⁶⁶As in the p3/2–f5/2–p1/2 shell model with a surface delta force, spin 0

⁶⁶As is modelled as five protons and five neutrons outside an inert ⁵⁶Ni core, in the finite basis of the orbits 1p3/2, 0f5/2 and 1p1/2 at ε = 0, 0.8 and 1.1 MeV. They interact only through the surface delta force −4πA δ(Ω₁₂), with all radial integrals set to 1 and A = 0.25 MeV. Bound E, the lowest of the 2,533 levels with spin I = 0.

Bounds are rounded outwards (lower ones down, upper ones up). Gaps come from the printed numbers, and each set of other percentages is rounded to sum to 100%, counting any unlisted rest.

Diagonal elements of the interaction V, in MeV:
p3/2–p3/2, J = 0…3: −0.50, −0.30, −0.10, −0.30
p3/2–f5/2, J = 1…4: −0.90, −0.36, −0.19, −0.36 (T = 0) and 0, −0.09, 0, −0.29 (T = 1)
p3/2–p1/2, J = 1, 2: −0.50, −0.30 (T = 0) and 0, −0.20 (T = 1)
f5/2–f5/2, J = 0…5: −0.75, −0.41, −0.17, −0.23, −0.07, −0.36
f5/2–p1/2, J = 2, 3: −0.20, −0.50 (T = 0) and −0.30, 0 (T = 1)
p1/2–p1/2, J = 0, 1: −0.25, −0.25
Between J = 0 pairs in p3/2, f5/2, p1/2, V ≈ [−0.50, −0.61, −0.35; −0.61, −0.75, −0.43; −0.35, −0.43, −0.25].

Average over all determinants of protons (p3/2)⁴ (f5/2)¹, neutrons (p3/2)⁴ (f5/2)¹. Pair counts times means of the unrounded V, isospin 0 then 1, are 10·(−0.3000) + 18·(−0.1667) for p3/2–p3/2, 4·(−0.3750) + 12·(−0.1250) for p3/2–f5/2 and (7/12)·(−0.3214) + (5/12)·(−0.1500) for f5/2–f5/2. With Σε = 1.6, this centroid, taken without regard to spin, is −7.65.

H is the sum over 45 pairs of V + (ε₁ + ε₂)/9, whose lowest eigenvalues, with their (J, T), are at least −1.377 (0, 1), −1.374 (1, 0), −0.768 (1, 0) and −0.731 (2, 0). So E ≥ 45·(−1.377) ≥ −61.97. By Yang's bound one pair state holds at most 10·16/(2·24) = 10/3 pairs, so filling the multiplets gives E ≥ 10·(−1.377) + 10·(−1.374) + 10·(−0.768) + 15·(−0.731) ≥ −46.16.

Minimizing ⟨H⟩ over two-body density matrices that obey necessary conditions gives a lower bound. Coupled to good angular momentum, the matrix has 63 entries, with ⟨I²⟩ = 0. D, Q and G require ⟨O†O⟩ ≥ 0 for O = aa, a†a† and a†a, and T1 and T2 require ⟨O†O + OO†⟩ ≥ 0 for a†a†a† and a†a†a, in blocks labelled by the rank and isospin of O. Where a row's optimum clearly violates a block not yet imposed, one is named.
conditions | blocks, largest size | E ≥ | gap | violated eigenvalue | time
D | 10, 5 | −43.33 | 914% | G(0, 1): −3.6 | 20 ms
DQ | 20, 5 | −43.33 | 914% | G(0, 1): −3.6 | 30 ms
DG | 22, 8 | −14.28 | 88% | T2(3/2, 1/2): −0.19 | 0.1 s
DQG | 32, 8 | −14.28 | 88% | T2(3/2, 1/2): −0.19 | 90 ms
+T1 | 45, 22 | −14.14 | 84% | T2(3/2, 1/2): −0.15 | 0.3 s
+T2 | 60, 66 | −12.40 | 35% | – | 2 s
From above, diagonalization (69,784 states, 10 s) gives −11.17. So −12.40 ≤ E ≤ −11.17 MeV, with the lower bound from the +T2 row, whose own certificate isn't printed. Gaps to that upper bound are shares of 3.52 MeV, the trial state's gain below the centroid.

In the trial state, the DQG certificate's squares make up its gap of 3.11 MeV (G 87%, D 13%). Of its 12 G blocks, these matter most. Listed, from unrounded values, are the lowest eigenvalue at the DQ optimum, the MeV lost if the block is dropped, its squares' value in the trial state, and the main transitions in its leading square (where that is well determined).
block | eigenvalue | loss | value | transitions
(1, 0) | −1.37 | 2.8 | 0.11 | –
(0, 1) | −3.63 | 2.8 | 0.33 | 52% f5/2→f5/2, 35% p3/2→p3/2, 13% p1/2→p1/2
(1, 1) | −1.39 | 2.2 | 0.72 | 37% f5/2→p3/2, 25% f5/2→f5/2, 19% p3/2→f5/2
(2, 1) | −2.60 | 1.9 | 0.52 | 33% p1/2→p3/2, 27% f5/2→p1/2, 23% f5/2→p3/2
(3, 0) | −1.76 | 1.3 | 0.30 | 32% f5/2→p3/2, 20% p1/2→f5/2, 20% p3/2→f5/2
(3, 1) | −0.88 | 0.53 | 0.55 | 40% p1/2→f5/2, 24% f5/2→p1/2, 20% f5/2→f5/2
(2, 0) | −2.60 | 0.43 | 0.17 | 33% p1/2→p3/2, 23% f5/2→p3/2, 19% p3/2→p1/2

The orbits' occupations (uncertified), and the number of pairs in the fullest J = 0 isotriplet:
optimum | p3/2 | f5/2 | p1/2 | pairs
DQ | 2.36 | 5.82 | 1.82 | <0.001
DQG | 4.01 | 4.75 | 1.24 | 3.23
+T1 | 4.29 | 4.59 | 1.12 | 3.21
+T2 | 4.98 | 3.89 | 1.13 | 2.48
diagonalization | 5.17 | 3.81 | 1.02 | 2.69

With ⟨H⟩ ≤ −11.17 added, the last rung proves that the lowest state has, on average, 2.76 to 7.26 nucleons in p3/2, 1.62 to 6.14 in f5/2 and 0.07 to 2.74 in p1/2. So p3/2 holds at least 0.74 fewer than the 8 of simple filling.